Ground-state bootstrap of three planar rotors with antiferromagnetic coupling

The angles φⱼ have period 2π, and nⱼ = −i ∂/∂φⱼ has no cut-off. H = n₁² + 2n₂² + n₃² + V, with
  V = −2 cos 2φ₁ + cos(φ₁ − φ₂) − 2 cos 2φ₂ + cos(φ₂ − φ₃) − 2 cos 2φ₃.
Bound the ground energy E₀ on both sides.

Bounds are rounded outwards (lower ones down, upper ones up). Gaps and growth factors come from the printed numbers.

The ground state is invariant under (φ₁, φ₂, φ₃) → (−φ₁, −φ₂, −φ₃), (φ₁, φ₂, φ₃) → (φ₁ + π, φ₂ + π, φ₃ + π) and (φ₁, φ₃) → (φ₃, φ₁). For an angle θ, write i[H, θ] = 2κm with [θ, m] = i, and V′ = i[m, V]. The stationarity of m sin tθ is the recursion 2κt⟨m cos tθ m⟩ = ⟨V′ sin tθ⟩ − ½κt³⟨cos tθ⟩. For instance, at t = 1:
  θ = 2φ₁: κ = 4, m = 0.5n₁, V′ = 2 sin 2φ₁ − 0.5 sin(φ₁ − φ₂)
    ⟨m cos θ m⟩ = (4 − 8⟨cos 2φ₁⟩ − ⟨cos(φ₁ + φ₂)⟩ − 4⟨cos 4φ₁⟩ + ⟨cos(3φ₁ − φ₂)⟩)/32
  θ = φ₁ − φ₂: κ = 3, m = (n₁ − 2n₂)/3, V′ = (4 sin 2φ₁ − 3 sin(φ₁ − φ₂) − 8 sin 2φ₂ + 2 sin(φ₂ − φ₃))/3
    ⟨m cos θ m⟩ = (−3 + 12⟨cos(φ₁ + φ₂)⟩ − 2⟨cos(φ₁ − φ₃)⟩ − 9⟨cos(φ₁ − φ₂)⟩ − 4⟨cos(3φ₁ − φ₂)⟩ + 3⟨cos(2φ₁ − 2φ₂)⟩ + 2⟨cos(φ₁ − 2φ₂ + φ₃)⟩ − 8⟨cos(φ₁ − 3φ₂)⟩)/36
  θ = 2φ₂: κ = 8, m = 0.5n₂, V′ = 0.5 sin(φ₁ − φ₂) + 2 sin 2φ₂ − 0.5 sin(φ₂ − φ₃)
    ⟨m cos θ m⟩ = (4 − ⟨cos(φ₁ + φ₂)⟩ − 16⟨cos 2φ₂⟩ − ⟨cos(φ₂ + φ₃)⟩ + ⟨cos(φ₁ − 3φ₂)⟩ − 4⟨cos 4φ₂⟩ + ⟨cos(3φ₂ − φ₃)⟩)/64

For a real periodic F, H is the local energy ε = (H exp F)/exp F plus a positive form in the operators ∂ⱼ − ∂ⱼF. Take
  F = 0.37 cos 2φ₁ − 0.12 cos(φ₁ − φ₂) + 0.21 cos 2φ₂ − 0.12 cos(φ₂ − φ₃) + 0.37 cos 2φ₃
  ∂₁F = −0.74 sin 2φ₁ + 0.12 sin(φ₁ − φ₂)
  ∂₂F = −0.12 sin(φ₁ − φ₂) − 0.42 sin 2φ₂ + 0.12 sin(φ₂ − φ₃)
  ∂₃F = −0.12 sin(φ₂ − φ₃) − 0.74 sin 2φ₃
  ε = −0.7672 − 0.52 cos 2φ₁ + 0.1896 cos(φ₁ + φ₂) − 0.0288 cos(φ₁ − φ₃) + 0.64 cos(φ₁ − φ₂) − 0.32 cos 2φ₂ + 0.1896 cos(φ₂ + φ₃) + 0.64 cos(φ₂ − φ₃) − 0.52 cos 2φ₃ + 0.2738 cos 4φ₁ − 0.0888 cos(3φ₁ − φ₂) + 0.0216 cos(2φ₁ − 2φ₂) + 0.0288 cos(φ₁ − 2φ₂ + φ₃) − 0.1008 cos(φ₁ − 3φ₂) + 0.1764 cos 4φ₂ − 0.1008 cos(3φ₂ − φ₃) + 0.0216 cos(2φ₂ − 2φ₃) − 0.0888 cos(φ₂ − 3φ₃) + 0.2738 cos 4φ₃
A sum of squares proves ε ≥ −3.1, so E₀ ≥ −3.1.

At level L, an operator O combines products of up to L of V's exponentials, and of up to L − 1 with one nⱼ. Every state has ⟨O†O⟩ ≥ 0, and the ground state is stationary and has ⟨O†[H, O]⟩ ≥ 0 too. The least and greatest ⟨H⟩ that they allow bound E₀, by exactly checked semidefinite duals. The gap is from the lower bound to the best trial energy, relative to the energy gained from V, −E₀ ≈ 1.80.

L | operators | lower, from ⟨O†O⟩ alone | lower | upper | gap | seconds
1 | 14 | −2.72 | −2.39 | none | 0.33 | 0.1
2 | 86 | −1.881 | −1.838 | 1.32 | 0.023 | 6

Trial states give E₀ ≤ −1.73 (a product state) and E₀ ≤ −1.796 (all |nⱼ| ≤ 9). With constraints left out at level 2:

restriction | lower | distance from the best trial energy grows by
no exponential multiplies an nⱼ | −1.97 | ×4.1
only multiples of one term's angle | −1.95 | ×3.7
⟨O†[H, O]⟩ ≥ 0 only at level 1, stationarity kept | −1.870 | ×1.8
no product of two exponentials | −1.99 | ×4.6
no new operator uses φ₁ − φ₂ or φ₂ − φ₃ | −2.01 | ×5.1

The constraints bound other means too. The last two columns are uncertified.

mean of | certified at level 2, with ⟨H⟩ ≤ the trial energy | an optimum of ⟨O†O⟩ ≥ 0 at level 1 | product state
cos(φ₁ − φ₂) | [−0.67, −0.50] | −0.52 | −0.60
cos 2φ₁ | [0.456, 0.537] | 0.56 | 0.51
cos 2φ₂ | [0.314, 0.401] | 0.48 | 0.38
n₁² | [0.53, 0.75] | 0.45 | 0.70
n₁n₂ | [−0.066, −0.023] | 0.00049 | 0 within 10⁻⁴

The harmonic approximation min V + ½Σω, with min V ≈ −8 and ω ≈ 4.16, 4.24, 6.38, gives −0.61, which is provably too high.